Raising a lower bound a few operators at a time: one C–N σ bond and one N–N σ bond of methylhydrazine with its C–N2 bond stretched to 1.65 Å, with one electron added

Methylhydrazine (CH₆N₂, SMILES CNN, with its heavy atoms numbered from the left), with its C–N2 bond stretched from 1.45 to 1.65 Å. Bond lengths in Å: N2–N3 1.42. We keep 4 electrons in 4 delocalized RHF/cc-pVDZ orbitals, named by their main parts, and freeze the other 22. Filled in the mean field: 1 = σ(N2–N3) + σ(C–N2), 2 = σ(N2–N3) − σ(C–N2). Empty: 3 = σ*(C–N2), 4 = σ*(N2–N3).

Let a_p and b_p remove an up and a down electron from orbital p, and E_pq = a_p†a_q + b_p†b_q. Then H = Σ h_pq E_pq + ½ Σ (pq|rs) (E_pq E_rs − δ_qr E_ps) is defined by these rounded integrals, with h_pq = h_qp and (pq|rs) = (qp|rs) = (rs|pq). Any others are set to zero. That can drop small repulsion integrals, apart from their mean field, which we add to h. With that and the rounding, this H is only a model of the active space. Energies are in millihartree.
h11 = −2539, h22 = −2119, h33 = −1465, h44 = −1472, h12 = −8, h13 = 199, h14 = −161, h23 = −225, h24 = −104, h34 = 48
(11|11) = 706, (11|22) = 512, (11|33) = 487, (11|44) = 643, (22|22) = 577, (22|33) = 553, (22|44) = 494, (33|33) = 589, (33|44) = 455, (44|44) = 682
(12|12) = 96, (13|13) = 67, (14|14) = 125, (23|23) = 129, (24|24) = 75, (34|34) = 46
(11|12) = 64, (11|13) = −72, (11|14) = 34, (11|23) = 108, (11|24) = 8, (11|34) = −63, (22|12) = −56, (22|13) = −47, (22|14) = 54, (22|23) = 33, (22|24) = 49, (22|34) = 30, (33|12) = −76, (33|13) = −55, (33|14) = 74, (33|24) = 36, (33|34) = 33, (44|12) = 86, (44|13) = −46, (44|14) = 11, (44|23) = 123, (44|24) = 29, (44|34) = −47
(12|13) = 24, (12|14) = −40, (12|23) = 31, (12|24) = −19, (12|34) = −38, (13|14) = −57, (13|23) = −58, (13|24) = −36, (13|34) = 7, (14|23) = 8, (14|24) = 71, (14|34) = 26, (23|24) = 39, (23|34) = −24, (24|34) = 33

Here we add one electron, and keep the same orbitals and geometry.

E₀ is the lowest energy of this finite-basis H for N↑ = 3 up and N↓ = 2 down electrons. Write u_p = a_p†a_p and d_p = b_p†b_p for the occupations. ⟨H⟩ is linear in the moments, the expectation values of normal-ordered products, which make up the reduced density matrices (RDMs). As H is real, we can take the state to be real, so that a product and its adjoint have the same moment. Minimizing ⟨H⟩ over all values of the moments that meet a chosen set of necessary conditions is a semidefinite program, and gives a lower bound (the variational 2-RDM method, or bootstrap).

The N-representability conditions that we impose are:
- Sum rules: ⟨(N↑ − 3)X⟩ = ⟨(N↓ − 2)X⟩ = 0, where X is 1, a_p†a_q or b_p†b_q.
- Box bounds: a product of occupations has a moment between 0 and 1, and any other moment is within ±0.5.
- ⟨A†A⟩ ≥ 0 for each single operator A that is a product of one or two creators or annihilators.
- The square O†O has ⟨O†O⟩ ≥ 0 for every real combination O of the operators in a chosen basis, so that their moment matrix ⟨A†B⟩ is positive semidefinite. It has a block for each way of changing N↑ and N↓: a†a (with b†b and 1), a†b, b†a, aa, ba, bb, a†a†, a†b†, b†b†, a, b, a† and b†. Complete blocks give the P (pair), Q (hole pair) and G (particle–hole) conditions.

This H is small enough to diagonalize, so we do that first. To make a trial state, we take the main kets of the exact lowest state, and optimize and round their amplitudes. This trial state, which we don't normalize, gives an upper bound. In its kets, pq creates the singlet pair a_p†b_q† + a_q†b_p†, pp creates a_p†b_p†, and a lone p creates a_p†.
ψ = 200|11 22 3⟩ − 11|14 22 3⟩ − 11|22 44 3⟩ − 10|22 33 1⟩ − 9|11 44 3⟩ + 7|12 44 3⟩ − 6|11 24 3⟩ + 6|11 44 2⟩ + 5|11 33 4⟩ − 5|22 33 4⟩ + 5|22 44 1⟩ + 4|11 23 4⟩ − 4|24 33 1⟩ − 2|13 22 4⟩ − |33 44 2⟩
Its energy is U ≈ −5793.224, and its correlation energy, counted from the determinant of its most occupied natural orbitals, is 22. The orbitals hold 1.98, 1.99, 1.00 and 0.03 electrons. By the gap we mean U minus the lower bound, and by a gain or loss a rise or fall of the lower bound. We also solve with complete blocks beforehand, and use that bound and E₀ to judge our progress and decide when to stop.

We start with the operators that come nearest to annihilating ψ, those whose ⟨A†A⟩ in ψ is under 0.2 times its average over all states with this number and spin:
Block a†a: all but the constant, u1, u2, u3, a4†a1, a4†a2, a4†a3, d1, d2, b3†b1, b3†b2, b4†b1 and b4†b2
Block a†b: all but a4†b1 and a4†b2
Block b†a: all but b3†a1, b3†a2, b3†a3, b4†a1, b4†a2 and b4†a3
Block aa: a4a1, a4a2, a4a3
Block ba: all but b1a1, b2a1, b1a2, b2a2, b1a3 and b2a3
Block bb: all but b2b1
Block a†b†: all but a4†b3† and a4†b4†
Block b†b†: all but b3†b4†
Block a: a4
Block b: b3, b4
Block a†: all but a4†
Block b†: b1†, b2†
The bound is then −6666.

At each step we look for single operators or small groups that would rule out the current minimizer, and shortlist them, mainly by cheap estimates that use ψ. We try each candidate by solving again, and keep the one that raises the bound most per operator. Those that we show or work through are picked afterwards: the winner, and a sample that favours large gains and violations. Choices are made before rounding, and ties or very near ties are broken arbitrarily. Gains, losses and computed bounds follow from the rounded gaps, so a very small gain or loss shows as zero. Moments, matrix entries, weights and other diagnostics are each rounded from unrounded values, so they can disagree in the last digits, or show as zero when small. Numbers are computed in floating point unless they are called proved. Proved bounds are rounded outwards, and the windows between them come from the printed numbers, as do percentages. By the minimizer we mean the optimal moments, taken near their analytic centre if they aren't unique.

The dual solution is a certificate: it writes ⟨H⟩ as the bound plus nonnegative terms, such as weighted squares. A term's slack is its value in ψ, so the slacks add up to the gap and show where the bound, or ψ, falls short. In a tight certificate, an operator's square can therefore have a large weight only if the operator nearly annihilates ψ. A certificate's split into squares isn't unique, so squares that we quote in different places can come from different splits.

Step 1. The gap is 873. We try 47 candidates, and show 11.
(a) The minimizer has ⟨a2†b1†b4a4⟩ = −0.5 (−0.03 in ψ; coefficient 142 in ⟨H⟩, counting every term with this moment), ⟨a1†b1†b4a4⟩ = −0.5 (−0.05 in ψ; coefficient 250 in ⟨H⟩), ⟨u4⟩ = 0, ⟨d1⟩ = 1, ⟨u1u4⟩ = 0, ⟨u2u4⟩ = 0, ⟨d1d4⟩ = 0 and ⟨u4a1†a2⟩ = 0. For O = a1†a4 + a2†a4 + 0.7 b4†b1,
⟨O†O⟩ = [⟨u4⟩ − ⟨u1u4⟩] + [⟨u4⟩ − ⟨u2u4⟩] + 0.49[⟨d1⟩ − ⟨d1d4⟩] − 2⟨u4a1†a2⟩ + 1.4⟨a1†b1†b4a4⟩ + 1.4⟨a2†b1†b4a4⟩ = 0.00 + 0.00 + 0.49 + 0.00 − 0.70 − 0.70 = −0.91, against 0.38 in ψ.
Adding b4†b1 would constrain ⟨a1†b1†b4a4⟩, ⟨a2†b1†b4a4⟩, ⟨b1†b2†b4b3⟩, ⟨a3†b1†b4a4⟩ and 3 more, whose box-bound terms have slack 112 + 66 + 42 + 25 + 21 = 266. It gains 397.
(b) The minimizer has ⟨a2†a4⟩ = −0.5 (−0.04 in ψ; coefficient −208 in ⟨H⟩) and ⟨u2⟩ = 1. For O = a4 + 0.4 a2,
⟨O†O⟩ = ⟨u4⟩ + 0.16⟨u2⟩ + 0.8⟨a2†a4⟩ = 0.00 + 0.16 − 0.40 = −0.24, against 0.14 in ψ.
Adding a2 would constrain ⟨a2†a4⟩, whose box-bound term has slack 11. It gains 31.
(c) The minimizer has ⟨b1†b3⟩ = 0.5 (0.05 in ψ; coefficient 398 in ⟨H⟩), ⟨a1†b1†b3a4⟩ = 0.5 (0.02 in ψ; coefficient −114 in ⟨H⟩), ⟨d1a1†a4⟩ = −0.5 (−0.04 in ψ; coefficient 68 in ⟨H⟩), ⟨d3⟩ = 0, ⟨u1d1⟩ = 1, ⟨u1d3⟩ = 0, ⟨u4d1⟩ = 0 and ⟨u1b1†b3⟩ = 0.5. For O = a1†b1 − a1†b3 − 0.7 a4†b1,
⟨O†O⟩ = [⟨d1⟩ − ⟨u1d1⟩] + [⟨d3⟩ − ⟨u1d3⟩] + 0.49[⟨d1⟩ − ⟨u4d1⟩] − 2[⟨b1†b3⟩ − ⟨u1b1†b3⟩] + 1.4⟨d1a1†a4⟩ − 1.4⟨a1†b1†b3a4⟩ = 0.00 + 0.00 + 0.49 + 0.00 − 0.70 − 0.70 = −0.91, against 0.39 in ψ.
Adding a4†b1 would constrain ⟨a1†b1†b4a4⟩, ⟨a2†b1†b4a4⟩, ⟨a1†b1†b3a4⟩, ⟨a2†b1†b3a4⟩ and 6 more, whose box-bound terms have slack 112 + 66 + 54 + 35 + 69 = 336. It gains 540.
Gains from other candidates: a4†a1 → 345; a4†a2 → 319; b3†b1 → 254; a4†b2 → 396; b4†a1 → 304; a4†b4† → 611; a1 → 31; a4† → 118.
We keep a4†b4†, which puts a pair into σ*(N2–N3).

Step 2. The gap is 262.1. We try 35 candidates, and show 7.
Slack in each block or other part of the certificate, leaving out any that rounds to zero: box bounds 254, a†a 1, a†b 2, a†b† 5.
(a) The minimizer has ⟨a3†b1†b3a4⟩ = −0.5 (−0.01 in ψ; coefficient 14 in ⟨H⟩), ⟨b1†b3⟩ = 0.50 (0.05 in ψ; coefficient 398 in ⟨H⟩), ⟨u4⟩ = 0.02, ⟨d1⟩ = 0.99, ⟨d3⟩ = 0.00, ⟨u3u4⟩ = 0.01, ⟨d1d3⟩ = 0.00 and ⟨d3a3†a4⟩ = 0.00. For O = a3†a4 − d3 + 0.7 b3†b1,
⟨O†O⟩ = [⟨u4⟩ − ⟨u3u4⟩] + ⟨d3⟩ + 0.49[⟨d1⟩ − ⟨d1d3⟩] − 2⟨d3a3†a4⟩ + 1.4⟨a3†b1†b3a4⟩ − 1.4⟨b1†b3⟩ = 0.01 + 0.00 + 0.49 + 0.00 − 0.70 − 0.70 = −0.90, against 0.41 in ψ.
Adding b3†b1 would constrain ⟨a1†b1†b3a4⟩, ⟨b1†b2†b4b3⟩, ⟨a2†b1†b3a4⟩ and ⟨a3†b1†b3a4⟩, whose box-bound terms have slack 54 + 42 + 35 + 7 = 138. It gains 173.9.
(b) The minimizer has ⟨a2†b2†b3a4⟩ = −0.5 (−0.02 in ψ; coefficient 78 in ⟨H⟩) and ⟨b1†b3⟩ = 0.50 (0.05 in ψ; coefficient 398 in ⟨H⟩). For A = a2†b2†, B = a4†b1† and C = a4†b3†,
⟨A†A⟩ = 1 − ⟨u2⟩ − ⟨d2⟩ + ⟨u2d2⟩ = 0.00
⟨A†B⟩ = ⟨a2†b2†b1a4⟩ = 0.00, ⟨B†B⟩ = 1 − ⟨u4⟩ − ⟨d1⟩ + ⟨u4d1⟩ = 0.00
⟨A†C⟩ = ⟨a2†b2†b3a4⟩ = −0.5, ⟨B†C⟩ = −⟨b1†b3⟩ + ⟨u4b1†b3⟩ = −0.50, ⟨C†C⟩ = 1 − ⟨u4⟩ − ⟨d3⟩ + ⟨u4d3⟩ = 0.98
So O = A + B + 0.7C has ⟨O†O⟩ = −0.92, against 0.39 in ψ.
Adding a4†b3† would constrain ⟨a1†b1†b3a4⟩, ⟨a2†b2†b3a4⟩, ⟨a2†b1†b3a4⟩, ⟨a3†b2†b3a4⟩ and 2 more, whose box-bound terms have slack 54 + 37 + 35 + 23 + 15 = 164. It gains 216.3.
Gains from other candidates: b4†b1 → 86.9; a4†b1 → 134.7; b3†a1 → 100.9; b3†a2 → 116.9; b3† → 41.2.
We keep a4†b3†, which puts a pair into σ*(C–N2) and σ*(N2–N3).

Step 3. The gap is 45.8. We try 24 candidates, and show 6.
Slack by part: box bounds 42.3, a†a 0.5, a†b 0.6, bb 0.1, a†b† 2.2, b†b† 0.1.
(a) The minimizer has ⟨b1†b2†b4b3⟩ = 0.5 (0.02 in ψ; coefficient −88 in ⟨H⟩), ⟨d1⟩ = 0.99, ⟨d3⟩ = 0.01, ⟨d1d4⟩ = 0.00 and ⟨d2d3⟩ = 0.00. For O = b2†b3 + 0.4 b4†b1,
⟨O†O⟩ = [⟨d3⟩ − ⟨d2d3⟩] + 0.16[⟨d1⟩ − ⟨d1d4⟩] − 0.8⟨b1†b2†b4b3⟩ = 0.01 + 0.16 − 0.40 = −0.23, against 0.14 in ψ.
Adding b4†b1 would constrain ⟨b1†b2†b4b3⟩, whose box-bound term has slack 42.3. It gains 38.0.
(b) The minimizer has ⟨d1d2⟩ = 0.98 and ⟨d3d4⟩ = 0.00. For O = b4b3 − 0.4 b2b1,
⟨O†O⟩ = ⟨d3d4⟩ + 0.16⟨d1d2⟩ − 0.8⟨b1†b2†b4b3⟩ = 0.00 + 0.16 − 0.40 = −0.24, against 0.14 in ψ.
Adding b2b1 would constrain ⟨b1†b2†b4b3⟩, whose box-bound term has slack 42.3. It gains 37.1.
Gains from other candidates: b3†b1 → 37.8; b3†b2 → 35.6; b4†b2 → 36.7; b3†b4† → 37.1.
We keep b4†b1, which moves an electron from σ(N2–N3) + σ(C–N2) to σ*(N2–N3).

In tables, O combines the new operators, and perhaps some already in the basis, so that its square has a negative average at the minimizer.

Step 4. The gap is 7.76. We try 24 candidates, and show 7.
The off-diagonal moments that lower the minimizer's energy most, relative to ψ, are ⟨b1†b2†b4b3⟩ = 0.09 (0.02 in ψ; coefficient −88 in ⟨H⟩), ⟨u1b2†b3⟩ = −0.010 (0.002 in ψ; coefficient 216 in ⟨H⟩), ⟨a1†b2†b4a4⟩ = −0.053 (−0.034 in ψ; coefficient 142 in ⟨H⟩) and ⟨d1b2†b3⟩ = −0.014 (0.001 in ψ; coefficient 168 in ⟨H⟩).
The minimizer has ⟨b1†b2†b4b3⟩ = 0.090 (0.02 in ψ; coefficient −88 in ⟨H⟩), ⟨d1d2⟩ = 0.98 and ⟨d3d4⟩ = 0.0056. For O = b4b3 − 0.1 b2b1,
⟨O†O⟩ = ⟨d3d4⟩ + 0.01⟨d1d2⟩ − 0.2⟨b1†b2†b4b3⟩ = 0.0056 + 0.0098 − 0.0180 = −0.0026, against 0.0063 in ψ.
Adding b2b1 gains 0.24.
Other candidates:
add | O | ⟨O†O⟩ | in ψ | gain
d1, b3†b1 | b2†b4 + 0.5 a1†a4 − 0.1 b3†b1 + 0.06 d1 | −0.0052 | 0.010 | 3.06
d1, b4†b2 | b1†b3 − 0.6 a2†a4 − 0.1 d1 − 0.1 b4†b2 | −0.0069 | 0.0053 | 4.22
b3†b2 | a2†a4 + 0.9 b2†b3 + 0.8 b1†b4 + 0.6 b1†b2 + 0.14 b3†b2 + 0.1 b4†b1 | −0.0040 | 0.023 | 0.76
b4†b2 | b1†b3 − 0.6 a2†a4 + 0.3 b1†b4 − 0.3 b4†b3 − 0.1 b4†b2 | −0.0042 | 0.0077 | 0.93
a4†b2 | a3†b4 + 0.8 a2†b4 + 0.7 a2†b3 − 0.1 a4†b2 | −0.0058 | 0.0018 | 0.58
b3†b4† | b1†b2† − 0.1 b3†b4† | −0.0025 | 0.0063 | 0.24
We keep d1 and b4†b2.

Step 5. The gap is 3.54. We try 23 candidates, and show 10.
Slack by part: a†a 1.45, a†b 0.51, bb 0.06, a†b† 1.46, b†b† 0.06.
Terms with most slack, taking at most one from each block: the square of a2†a4 + 0.86 a1†a4 − 0.73 b1†b3 + 0.54 b2†b3 + … with weight 261 has 1.3; the square of a2†b2† − 0.95 a1†b1† − 0.67 a2†b1† + 0.65 a1†b2† + … with weight 226 has 1.0.
Off the diagonal, the energy is lowered most by ⟨b1†b3⟩ = 0.039 (0.046 in ψ; coefficient 398 in ⟨H⟩), ⟨b1†b2†b4b3⟩ = 0.049 (0.020 in ψ; coefficient −88 in ⟨H⟩) and ⟨a1†b1†b3a4⟩ = 0.043 (0.025 in ψ; coefficient −114 in ⟨H⟩).
The minimizer has ⟨a1†b1†b3a4⟩ = 0.043 (0.025 in ψ; coefficient −114 in ⟨H⟩) and ⟨u1d3⟩ = 0.0074 (0.0043 in ψ). For A = a1†b3, B = a4†b4 and C = a4†b1,
⟨A†A⟩ = ⟨d3⟩ − ⟨u1d3⟩ = 0.0024
⟨A†B⟩ = −⟨a1†b4†b3a4⟩ = 0.0011, ⟨B†B⟩ = ⟨d4⟩ − ⟨u4d4⟩ = 0.0039
⟨A†C⟩ = −⟨a1†b1†b3a4⟩ = −0.043, ⟨B†C⟩ = ⟨b1†b4⟩ − ⟨u4b1†b4⟩ = −0.057, ⟨C†C⟩ = ⟨d1⟩ − ⟨u4d1⟩ = 0.98
So O = A + 0.9B + 0.1C has ⟨O†O⟩ = −0.0015, against 0.0017 in ψ.
Adding a4†b1 gains 0.20.
Other candidates:
add | O | ⟨O†O⟩ | in ψ | gain
a4†a1 | b1†b3 − 0.4 b1†b4 − 0.3 a1†a2 − 0.07 a4†a1 − 0.07 d1 − 0.05 b4†b2 | −0.00050 | 0.0022 | 0.64
a4†a1, a4†a2 | b2†b3 + 0.9 b1†b4 + 0.9 b2†b4 + 0.1 a4†a1 + 0.1 a4†a2 + 0.1 d1 | −0.0071 | 0.0028 | 1.39
a4†a2 | b2†b3 + 0.6 b2†b4 + 0.4 b1†b4 + 0.09 a4†a2 + 0.05 b4†b1 + 0.04 d1 | −0.00038 | 0.0037 | 0.63
b3†b1 | a1†a4 + 0.3 b2†b4 − 0.06 b3†b1 + 0.05 d1 + 0.05 b4†b1 + 0.04 b4†b2 | −0.0014 | 0.0015 | 1.60
b3†b1, b3†b2 | a2†a4 + 0.05 b4†b2 + 0.04 d1 + 0.04 b3†b2 + 0.04 b4†b1 − 0.03 b3†b1 | −0.0015 | 0.00059 | 2.24
b3†b2 | a2†a4 + 0.3 b1†b4 + 0.06 d1 + 0.06 b3†b2 + 0.05 b4†b2 + 0.04 b4†b1 | −0.0014 | 0.0020 | 1.27
b2b1 | b4b3 − 0.9 b3b2 + 0.6 b4b1 − 0.07 b2b1 | −0.0020 | 0.0013 | 0.06
a1†a4†, a2†a4† | a1†a4† + a2†a4† | −0.0015 | 0 | 0.17
b3†b4† | b1†b2† − 0.9 b1†b4† + 0.6 b2†b3† − 0.07 b3†b4† | −0.0020 | 0.0013 | 0.06
We keep b3†b1, which moves an electron from σ(N2–N3) + σ(C–N2) to σ*(C–N2).

Step 6. The gap is 1.942. We try 22 candidates, and show 8.
Slack by part: a†a 1.04, a†b 0.19, bb 0.03, a†b† 0.65, b†b† 0.03.
add | O | ⟨O†O⟩ | in ψ | gain
a4†a1, a4†a2 | b1†b4 + 0.9 b2†b3 + 0.8 b2†b4 + 0.1 a4†a1 + 0.1 a4†a2 + 0.1 d1 | −0.0033 | 0.0027 | 0.866
a4†a1, a4†a2, b3†b2 | b1†b4 + 0.5 b2†b3 + 0.07 a4†a1 + 0.06 a4†a2 + 0.06 d1 + 0.04 b3†b2 | −0.0022 | 0.0011 | 1.314
b3†b2 | a2†a4 + 0.3 b1†b4 + 0.06 d1 + 0.05 b3†b2 + 0.05 b4†b2 + 0.04 b4†b1 | −0.00061 | 0.0015 | 0.643
a4†b2 | a3†b4 + 0.8 a2†b3 − 0.06 a4†b2 | −0.0016 | 0.00020 | 0.183
b2b1 | b3b2 − 0.7 b4b1 − 0.7 b4b3 + 0.06 b2b1 | −0.0016 | 0.0013 | 0.044
a1†a3†, a2†a3† | a1†a3† − a2†a3† | −0.0019 | 0 | 0.150
a2†a3†, a3†a4† | a2†a3† + a3†a4† | −0.0010 | 0 | 0.051
b3†b4† | b1†b4† − 0.7 b1†b2† − 0.7 b2†b3† + 0.06 b3†b4† | −0.0016 | 0.0013 | 0.044
We keep b3†b2, which moves an electron from σ(N2–N3) − σ(C–N2) to σ*(C–N2).

Step 7. The gap is 1.299. We try 22 candidates, and show 6.
Terms with most slack: the square of a1†a4 + 0.88 a2†a4 − 0.37 b1†b3 − 0.34 u4 + … with weight 390 has 0.52; the square of a4†b1† + 0.62 a4†b2† − 0.49 a3†b2† − 0.32 a1†b1† + … with weight 338 has 0.21.
add | O | ⟨O†O⟩ | in ψ | gain
a4†a1, a4†a2 | (no short one found with round coefficients and a sizeable violation) | – | – | 0.671
a4†a1, a4†a2, a4†a3 | b2†b4 + 0.05 a4†a2 + 0.04 a4†a1 − 0.04 b3†b1 + 0.03 a4†a3 + 0.03 d1 | −0.00076 | 0.00049 | 0.892
a4†b2 | a3†b4 + 0.8 a2†b3 − 0.05 a4†b2 | −0.00088 | 0.000093 | 0.108
a1†a3†, a3†a4† | a1†a3† + a3†a4† | −0.0010 | 0 | 0.052
a1†a4†, a2†a4† | a1†a4† + a2†a4† | −0.0017 | 0 | 0.095
b3†b4† | b1†b4† − 0.5 b2†b3† + 0.03 b3†b4† | −0.00048 | 0.00071 | 0.017
We keep a4†a1 and a4†a2.

Step 8. The gap is 0.628. We try 22 candidates, and show 9.
add | O | ⟨O†O⟩ | in ψ | gain
a4†a3 | b2†b4 + 0.8 b1†b3 + 0.05 a4†a3 + 0.03 a4†a2 − 0.03 b3†b1 − 0.02 b4†b2 | −0.00075 | 0.00063 | 0.221
a4†b1 | a3†b4 − 0.8 a1†b4 − 0.8 a3†b3 + 0.7 a4†b4 + 0.07 a4†b1 | −0.00039 | 0.00013 | 0.045
a4†b2 | a3†b4 + 0.9 a2†b3 − 0.6 a3†b3 − 0.07 a4†b2 | −0.00084 | 0.000057 | 0.059
b2b1 | b3b2 − 0.5 b4b1 + 0.03 b2b1 | −0.00036 | 0.00071 | 0.020
a1†a2†, a1†a3†, a2†a3† | a1†a3† − 0.7 a2†a3† + 0.6 a1†a2† | −0.00087 | 0 | 0.094
a1†a2†, a2†a3† | a1†a2† + a2†a3† | −0.00024 | 0 | 0.002
a2†a3†, a2†a4† | a2†a3† + a2†a4† | −0.00028 | 0 | 0.008
a2†a4†, a3†a4† | a2†a4† − a3†a4† | −0.00070 | 0 | 0.019
b3†b4† | b1†b4† − 0.5 b2†b3† + 0.03 b3†b4† | −0.00036 | 0.00071 | 0.020
We keep a4†a3, which moves an electron from σ*(C–N2) to σ*(N2–N3).

With 10 operators added, the bound is −5793.631 and the gap is 0.407. We stop here, because little is left to gain in this way.

Gains from completing one block: a†a → 0.057; a†b → 0.044; b†a → 0.000; aa → 0.000; ba → 0.004; bb → 0.012; a†a† → 0.053; b†b† → 0.012.
Completing every block, which gives all of P, Q and G, would leave a gap of 0.272. Adding the T1 and T2 conditions as well, ⟨O†O + OO†⟩ ≥ 0 for every cubic O, would leave 0.225.

To see which of the first 7 choices still matter, we take each out of the final basis in turn:
operators | gain when added | loss if removed now
a4†b4† | 611 | 1.873
a4†b3† | 216.3 | 1.310
b4†b1 | 38.0 | 0.888
d1, b4†b2 | 4.22 | 4.68
b3†b1 | 1.60 | 0.465
b3†b2 | 0.643 | 0.400
a4†a1, a4†a2 | 0.671 | 0.857

A cheaper search takes the candidate with the highest score per operator at each step, without trying the others. Let −v be the lowest eigenvalue that the candidate's block would have at the minimizer, and s the average in ψ of that eigenvector's square. From the same start, each score picks up to 10 operators, and stops sooner if it finds no candidate that fits. These are its picks, and the gap after each:
By the violation v: a4†b1 → 333; a4†b2 → 56.8; b2b1 → 13.55; a4†b4† → 9.07; d2, b3†b1, b4†b1 and b4†b2 → 2.277; a4†b3† → 1.499; b3†b2 → 1.163.
By the relative violation v/(v + s): a4†b4† → 262.1; a4†b3† → 45.8; a4†b2 → 45.5; a4†b1 → 45.4; b4†b1 → 6.99; a1†a2† and a1†a3† → 6.98; a1†a4† → 6.95; a2†a3† → 6.94; a2†a4† → 6.94.
By their product v²/(v + s): a4†b4† → 262.1; a4†b3† → 45.8; b4†b1 → 7.76; d1 and b4†b2 → 3.54; a4†a1 and a4†a2 → 2.151; b3†b2 → 1.256; a4†a3 → 0.872; b3†b1 → 0.407.
The search above left 0.407 after 10 operators.

The sum-of-squares certificate for the conditions that we chose, rounded to rational numbers and verified in exact arithmetic, proves E₀ ≥ −5793.632. These are some of its main squares:
weight | operator | slack
814 | a1†a4 + 0.32 b1†b4 + 0.19 b2†b4 − 0.15 b1†b3 + … | 0.053
615 | a1†b1† + 0.21 a2†b1† + 0.18 a2†b2† + 0.16 a3†b2† + … | 0.010
571 | a2†a4 + 0.42 b1†b4 + 0.24 b2†b4 − 0.23 b1†b3 + … | 0.077
550 | a2†b2† + 0.23 a3†b3† − 0.23 a2†b3† + 0.19 a3†b1† + … | 0.010
447 | a4†b1† − 0.38 a1†b4† − 0.28 a2†b4† − 0.19 a3†b1† + … | 0.003
432 | a2†b1† + 0.23 a1†b2† + 0.17 a3†b1† − 0.13 a1†b4† + … | 0.024
Since a1†a4 puts an electron into the nearly full σ(N2–N3) + σ(C–N2), it nearly annihilates ψ, and its square averages to only 0.0068 there.
Since a1†b1† puts an electron into the nearly full σ(N2–N3) + σ(C–N2), it nearly annihilates ψ, and its square averages to only 0.0036 there.

With the trial state, we have proved −5793.632 ≤ E₀ ≤ −5793.224, a window of 0.408, or 1.9% of ψ's correlation energy. Our earlier diagonalization gave E₀ ≈ −5793.450, so the lower bound is off by 0.182 and the upper by 0.226.